Closed-walk bounds for the Kitaev model on a 1/4-depleted honeycomb lattice, K = (3, 3, 1)

Spins 1/2, with their three Pauli matrices Γ, sit on an infinite honeycomb lattice with 1/4 of its sites removed. Its 2D cell has six sites (A1, A2, B1 to B4), and B4(−1,0) is B4 shifted by (−1,0) cells. Each cell's seven bonds form three symmetry classes:
class 1, K₁ = 3: A1–A2 (making dimers)
class 2, K₂ = 3: B1–B2, B3–B4(−1,0) (making dimers)
class 3, K₃ = 1: A1–B1, A1–B4, A2–B2(−1,1), A2–B3 (making three-site paths)
A site uses a different Γ for each of its bonds in H = Σ K ΓᵢΓⱼ. Bound the ground-state energy per site, e, without assuming a flux sector.

Bounds are rounded outwards (lower ones down, upper ones up). Gaps come from the printed bounds.

Kitaev's mapping turns H into free Majorana fermions with conserved bond signs uᵢⱼ = −uⱼᵢ = ±1. For the best signs, e = −⟨|ε|⟩/2, averaged over the eigenvalues ε of Mᵢⱼ = iKuᵢⱼ. Row sums show |ε| ≤ 5. The moments μₙ = ⟨εⁿ⟩ count closed walks, and odd loops cancel against their reverses. Let w₁ be the mean product of iu around these loops, from −1 (π flux) to 1:
w₁: A1–B1–B2–A2(1,−1)–A1(1,−1)–B4(1,−1)–B3(2,−1)–A2(2,−1)–B2(1,0)–B1(1,0)–A1(1,0)–A2(1,0)–B3(1,0)–B4, one 14-site loop a cell
With ΣK² = 11 at A1 and 10 at B1,
  μ₂ = 31/3
  μ₄ = 395/3
  μ₆ = 5713/3
  μ₈ = 89123/3
  μ₁₀ = 1456651/3
  μ₁₂ = 24527117/3
  μ₁₄ = 421221433/3 + 3402w₁
  μ₁₆ = 7333483427/3 + 326592w₁
  μ₁₈ = 128949410563/3 + 18003384w₁

Cauchy–Schwarz gives e ≥ −√μ₂/2 ≥ −1.6073. An even polynomial that touches t = |ε| from above at 3 and 4 uses more:
  8784 + 2245t² − 62t⁴ + t⁶ − 8232t = (t − 3)²(t − 4)²(61 + 14t + t²) ≥ 0.
Averaging gives 8232⟨|ε|⟩ ≤ 77170/3 for any flux. So e ≥ −38585/24696 > −1.5624.

For a trial sector, take u = 1 along each bond as listed, but −1 on A2–B2(−1,1), repeated in every cell. Then w₁ = 1, and this sector has μ₄ = 395/3 and μ₆ = 5713/3. Hölder's inequality gives e ≤ −√(μ₂³/μ₄)/2 ≤ −1.4474, and polynomials under |ε| of degree 8, 12, 16, 20 and 60 give −1.5388, −1.5530, −1.5554, −1.5558 and −1.5559. An uncertified band sum is −1.5559.

Any even polynomial above |ε| on [0, 5] bounds e from below once every loop is given its worst flux. A linear program picks one of each degree, and Sturm's theorem checks it. The last two columns describe the uncertified optimum.
degree | loop types | e ≥ | relative gap to −1.5559 | touches at t | w₁
2 | 0 | −1.6073 | 3.3% | 3.2 | –
4 | 0 | −1.5763 | 1.3% | 2.9, 5.0 | –
6 | 0 | −1.5597 | 0.24% | 2.4, 4.0 | –
8 | 0 | −1.5580 | 0.13% | 2.3, 3.8, 5.0 | –
10 | 0 | −1.5563 | 0.026% | 2.0, 3.2, 4.2 | –
12 | 0 | −1.5562 | 0.019% | 2.0, 3.1, 4.2, 5.0 | –
14 | 1 | −1.5560 | 0.0064% | 1.9, 2.9, 3.8, 4.3 | 1
16 | 1 | −1.5560 | 0.0064% | 1.9, 2.9, 3.6, 4.2, 5.0 | 1
18 | 1 | −1.5560 | 0.0064% | 1.8, 2.4, 3.1, 3.2, 4.0, 4.3 | 1
20 | 1 | −1.5560 | 0.0064% | 1.8, 2.3, 3.1, 4.0, 4.3, 5.0 | 1

The best lower bound is the table's entry for degree 14, from a separate polynomial that isn't printed. So −1.5560 ≤ e ≤ −1.5559.